Sums of squares for the plaquette Ising ladder in a transverse field

Each cell n ∈ ℤ has two spins ½, with Pauli matrices (Xₙ, Yₙ, Zₙ) and (X′ₙ, Y′ₙ, Z′ₙ), and

H = Σₙ [−XₙX′ₙXₙ₊₁X′ₙ₊₁ − 0.25 (XₙXₙ₊₁ + X′ₙX′ₙ₊₁) − 2 (Zₙ + Z′ₙ)].

Bound the ground-state energy per cell, e, by writing H as a constant plus squares.

Bounds are rounded outwards (lower ones down, upper ones up), but values after ≈ are rounded to the nearest. Gaps come from the printed numbers.

Term by term, e ≥ −5.5. Anticommuting terms do better: (−X₁X′₁X₂X′₂ − 2Z₁)² = 5 and (−0.25X′₁X′₂ − 2Z′₁)² = 4.0625, which leaves −0.25X₁X₂, so e ≥ −√5 − √4.0625 − 0.25 ≥ −4.502.

A square A†A has a nonnegative mean, and a Pauli string's lies in [−1, 1]. Write ≃ for equality once summed over translates.
A = 12 − 11Z₁ − 2X₁X₂ − 3X₁X′₁X₂X′₂ has A†A = 278 − 264Z₁ − 48X₁X₂ + 12X′₁X′₂ − 72X₁X′₁X₂X′₂.
B = 12 − 11Z′₁ − 2X′₁X′₂ − 3X₁X′₁X₂X′₂ has B†B = 278 − 264Z′₁ + 12X₁X₂ − 48X′₁X′₂ − 72X₁X′₁X₂X′₂.
The summand of H is then ≃ (1/144) A†A + (1/144) B†B − 139/36 − (1/6) Z₁ − (1/6) Z′₁, so e ≥ −139/36 − 1/6 − 1/6 = −151/36 ≈ −4.1944.

Matrix-product states of bond dimension χ give e ≤ −4.031 (χ = 2), −4.0829 (χ = 4) and −4.0830 (χ = 8 to 32). From its unrounded means, the best has ⟨A†A⟩ = 7.5 and ⟨B†B⟩ = 7.5. With their weights these contribute 0.052 + 0.052 = 0.104 to its excess of about 0.111 over −151/36, and the leftover strings the rest. The best product state found has −4.0000, which puts the correlation energy at about 0.0830. Gaps to −4.0830 below are fractions of that.

A semidefinite program finds the best squares built from all strings, of limited length, in a window of sites (ordered 1, 1′, 2, …), with leftover terms of H bounded by their size:

most factors | most sites spanned | window | strings | e ≥ | gap | time
1 | 1 | 4 | 13 | −5.032 | 11× | 0.02 s
1 | 1 | 12 | 37 | −5.016 | 11× | 0.03 s
2 | 2 | 4 | 40 | −4.173 | 108% | 0.03 s
2 | 2 | 10 | 112 | −4.0860 | 3.6% | 0.1 s
2 | 3 | 6 | 100 | −4.096 | 16% | 0.08 s
3 | 3 | 4 | 112 | −4.173 | 108% | 0.05 s
3 | 3 | 6 | 208 | −4.094 | 13% | 0.3 s
2 | 3 | 10 | 184 | −4.0854 | 2.9% | 0.4 s
3 | 3 | 8 | 304 | −4.0848 | 2.2% | 2 s
3 | 4 | 6 | 397 | −4.094 | 13% | 1 s
4 | 4 | 6 | 640 | −4.094 | 13% | 4 s

So −4.0848 ≤ e ≤ −4.0830. The lower bound comes from the row (3, 3, 8), by a separate certificate that is not printed. The row (2, 3, 10) falls from −4.0854 to −4.110 when the squares may not use XₙX′ₙ anywhere, −4.095 without XₙY′ₙ, −4.095 without YₙX′ₙ, −4.0894 without YₙY′ₙ, −4.0856 without Xₙ, −4.0856 without X′ₙ, −4.0855 without Z′ₙ and −4.0855 without Zₙ. Other strings, which it uses no more than these, were not tested.

uncertified mean | best row's optimum | trial state
XₙX′ₙXₙ₊₁X′ₙ₊₁ | 0.137 | 0.131
XₙXₙ₊₁ | 0.085 | 0.081
X′ₙX′ₙ₊₁ | 0.085 | 0.081
Zₙ | 0.976 | 0.978
Z′ₙ | 0.976 | 0.978